Be³⁺ in a spherical cavity with a screening cloud and a Neumann wall: local-energy bounds

In atomic units, H = −½∇² − 4/r + 12 − 16r² acts in the 3D continuum region r < 0.5, with ∂ψ/∂r = 0 at r = 0.5. The terms after the first two are the potential of a uniform cloud of charge −4 that fills the ball. Bound E, the lowest level with ℓ = 2, from both sides. Levels are counted within that sector.

Bounds are rounded outwards (lower ones down, upper ones up). Gaps come from the printed numbers.

Put r = ½x and write the radial function as r² f(x). On 0 < x < 1,
  Hf = [−2x f″ − 12f′ − (8 − 12x + 4x³)f]/x.
The boundary condition is f′(1) = −2f(1). If f > 0 inside, E lies between the extremes of the local energy e = Hf/f (Barta). For e to stay finite, f needs f′(0) = −(2/3)f(0) (the cusp).

Degree 1 allows:
  f = 3 − 2x,
  f′ = −2,
  f″ = 0,
  x·Hf = 52x − 24x² − 12x³ + 8x⁴,
  e = (52 − 24x − 12x² + 8x³)/(3 − 2x).
Expand both polynomials in x^j(1 − x)^(3 − j):
j | numerator | denominator | ratio
0 | 52 | 3 | 17.33
1 | 132 | 7 | 18.86
2 | 96 | 5 | 19.20
3 | 24 | 1 | 24.00
The denominators are positive, so f has no other zero and e is a weighted mean of the ratios. Rows 0 and 3 prove 17.33 ≤ E ≤ 24.00.

Degree 5 does better:
  f = 147 − 98x − 22x² + 22x³ − 6x⁴ + 2x⁵,
  f′ = −98 − 44x + 66x² − 24x³ + 10x⁴,
  f″ = −44 + 132x − 72x² + 40x³,
  x·Hf = 3164x − 2056x² − 596x³ + 504x⁴ − 64x⁶ + 24x⁷ − 8x⁸,
  e = (3164 − 2056x − 596x² + 504x³ − 64x⁵ + 24x⁶ − 8x⁷)/(147 − 98x − 22x² + 22x³ − 6x⁴ + 2x⁵).
Expand both polynomials in x^j(1 − x)^(7 − j):
j | numerator | denominator | ratio
0 | 3164 | 147 | 21.5238
1 | 20092 | 931 | 21.5811
2 | 53512 | 2477 | 21.6036
3 | 77424 | 3587 | 21.5846
4 | 65676 | 3047 | 21.5543
5 | 32604 | 1513 | 21.5492
6 | 8744 | 405 | 21.5901
7 | 968 | 45 | 21.5111
Rows 7 and 2 prove 21.5111 ≤ E ≤ 21.6036. Subdivision sharpens that to 21.5111 ≤ E ≤ 21.5815, with e least at x = 1.

The next level in the sector is Δ ≈ 80.2 higher. Polynomials fitted to flatten e about a numerical solution's energy, checked exactly, give:
degree | lower | upper | gap/Δ | seconds
3 | 21.28 | 21.72 | 0.0055 | 0.008
5 | 21.540 | 21.560 | 2.5e-4 | 0.01
7 | 21.551179 | 21.551268 | 1.1e-6 | 0.01
9 | 21.5512209 | 21.5512247 | 4.7e-8 | 0.02

At E ≈ 21.551 the eigenfunction's series begins 1 − 0.667x − 0.151x² + 0.158x³ − 0.0531x⁴ + 0.0158x⁵, and f/147 begins 1 − 0.667x − 0.150x² + 0.150x³ − 0.0408x⁴ + 0.0136x⁵. The printed f of degree 5 has ⟨r⟩ ≈ 0.4144, against 0.4144 for the eigenfunction (both uncertified). Its bounds are 8.8e-4 Δ apart, while its mean energy is only 2.3e-8 Δ above E (from unrounded values).

Local-energy bounds on the lowest level at four values of ℓ:
ℓ | lower | upper
0 | −3.303 | −3.302
1 | 7.402 | 7.403
2 | 21.551 | 21.552
3 | 40.186 | 40.187
So E lies above the lowest levels of ℓ = 0 and 1, and below every level of ℓ = 3.